First hole band in a continuum model of twisted bilayer MoS₂ at 2.5°

Take a moiré period of 7.2 nm and a mass of 0.55 mₑ, rounded so that a wave p = (h, j), in reciprocal vectors 60° apart, costs 70|p|² = 70(h² + hj + j²) meV. Summing over g = (1, 0), (−1, 1), (0, −1), and with illustrative couplings, one valley's holes see −30 Σ cos(g·r + 128°) in layer 1 and −30 Σ cos(g·r − 128°) in layer 2. Tunnelling out of layer 2 multiplies by −6 Σ exp(iq·r), over q = (−1/3, −1/3), (2/3, −1/3), (−1/3, 2/3). Bloch vector k has p = k + G + K in layer 1 and k + G − K in layer 2, with K = (1/3, 1/3). G is any reciprocal vector. With bands E₁(k) ≤ E₂(k) ≤ …, bound the first one's width W and the gap Δ = min E₂ − max E₁, and test whether the band is topological.

Bounds not marked as approximate are rounded outwards (lower ones down, upper ones up), scaled squared distances up and margins down. Percentages and bounds on W and Δ come from the printed numbers.

The potential is at least −89.2 and the tunnelling at most 18 in norm, so H ≥ 70|p|² − 107.2. Using that on the waves beyond a cutoff, in the Schur complement, gives a lower matrix to set against Ritz's. At Γ and ±K, combine each wave with its turns by 120°, which takes (1, 0) to (−1, 1), and by 240°, weighted by 1, ωᵐ and ω²ᵐ, with ω = exp(2πi/3). H conserves this rotation index m, and the waves with |p|² ≤ 1/3 give these small matrices:

k | m | layer: diagonal entry | size of coupling | lowest level ≤ | with more waves
Γ | 0 | 1: 70/3 − 30 cos 128° ≈ 41.803; 2: 70/3 − 30 cos 128° ≈ 41.803 | 12 | 29.81 | [23.08, 23.09]
Γ | 1 | 1: 70/3 − 30 cos 248° ≈ 34.572; 2: 70/3 − 30 cos 248° ≈ 34.572 | 6 | 28.58 | [19.78, 19.79]
Γ | 2 | 1: 70/3 − 30 cos 8° ≈ −6.37; 2: 70/3 − 30 cos 8° ≈ −6.37 | 6 | −12.37 | [−21.62, −21.61]
K | 0 | 1: 70/3 − 30 cos 128° ≈ 41.80; 2: 0 | 6√3 | −2.44 | [−23.65, −23.64]
K | 1 | 1: 70/3 − 30 cos 8° ≈ −6.37 | – | −6.37 | [−19.30, −19.29]
K | 2 | 1: 70/3 − 30 cos 248° ≈ 34.572 | – | 34.58 | [25.41, 25.42]

Inversion with the layers swapped gives −K the levels of K, with the same m. In the whole zone |k| ≤ 1/√3, and one lower matrix serves for all levels below −15 if the omitted waves lie higher:

waves | omitted waves at least | upper − lower for E₁ and E₂ at the corners
24 | 70(√(13/3) − 1/√3)² − 107.2 ≈ 51 | up to about 3.9
42 | 70(√(19/3) − 1/√3)² − 107.2 ≈ 156 | up to about 0.20
72 | 70(√(31/3) − 1/√3)² − 107.2 ≈ 380 | up to about 0.0022
108 | 70(√(49/3) − 1/√3)² − 107.2 ≈ 733 | up to about 6.7×10⁻⁶

The symmetry k → −k, the rotations and a mirror with complex conjugation leave 1/12 of the zone, a triangle with corners Γ = (0, 0), M = (1/2, 0) and K = (1/3, 1/3). Cut it into cells, and let μ ≤ E₁ be the lower matrix's least eigenvalue. For any point c, μ − 70|k − c|² is concave in k, so its least value at the corners bounds the whole cell. With rounded entries, four triangles give E₁ ≥ −24.63:

corners | μ there | c | 70 × squared distance to c | least difference
Γ, (1/4, 0), (1/6, 1/6) | −21.62, −22.14, −22.38 | (0.09, 0.09) | 1.71, 1.36, 1.24 | −23.62
(1/6, 1/6), (1/3, 1/12), K | −22.38, −22.58, −23.65 | (0.27, 0.27) | 2.25, 1.90, 0.85 | −24.63
(1/4, 0), M, (1/6, 1/6) | −22.14, −22.49, −22.38 | (0.34, 0.08) | 1.52, 1.35, 1.58 | −23.96
(1/3, 1/12), M, K | −22.58, −22.49, −23.65 | (0.4, 0.2) | 1.81, 2.10, 0.94 | −24.59

From above, freeze each cell's lowest state at its centre. Its energy is convex in k, so the corners prove E₁ ≤ −20.32:

corners | frozen state's energy there
Γ, (1/4, 0), (1/12, 1/12) | −20.32, −20.94, −21.64
(1/12, 1/12), (1/4, 0), (1/6, 1/6) | −21.31, −21.60, −21.83
(1/6, 1/6), M, K | −20.65, −20.56, −22.10
(1/4, 0), M, (1/6, 1/6) | −21.44, −20.57, −21.30

E₂ is bounded from below like E₁, after adding to the lower matrix a large multiple of the projector on the centre's lowest state, which has rank one. Conversely, E₁ ≤ −23.64162 at K, E₁ ≥ −21.61017 at Γ and E₂ ≤ −20.28296 at M, so Δ ≤ 1.32721 and W ≥ 2.03145. The slack is the distance to that, as a share of it. Now bisect the worst cell repeatedly, each half keeping its parent's bound if that is better. Here the corner values and distances aren't rounded.

triangles, at most | min E₁ ≥ | max E₁ ≤ | min E₂ ≥ | W ≤ | slack | time
4 | −24.59 | −20.32 | −21.71 | 4.27 | 110% | 0.4 s
16 | −23.68 | −21.51 | −20.35 | 2.17 | 6.8% | 1.5 s
64 | −23.64163 | −21.61015 | −20.28297 | 2.03148 | 0.0015% | 5.6 s

So 2.03145 ≤ W ≤ 2.03148 and 1.32718 ≤ Δ ≤ 1.32721 meV. The band is isolated, with Δ/W ≥ 0.65, and has m = 2, 0 and 0 at Γ, K and −K. Up to sign, their sum is the Chern number modulo 3, so it isn't zero.

As the bias (half of which is added to layer 1, and half taken from the last layer) varies from its 0 meV, these are the lowest state's m and the least margin by which it lies below the next:

bias | Γ | K | −K
0 | 2, by 4.8 | 0, by 4.3 | 0, by 4.3
5 | 2, by 6.9 | 0, by 9.2 | 1, by 0.56
15 | 2, by 15 | 0, by 19 | 1, by 10
40 | 2, by 40 | 0, by 43 | 1, by 33
80 | 2, by 45 | 0, by 71 | 1, by 46

So bands 1 and 2 touch at −K between 0 and 5.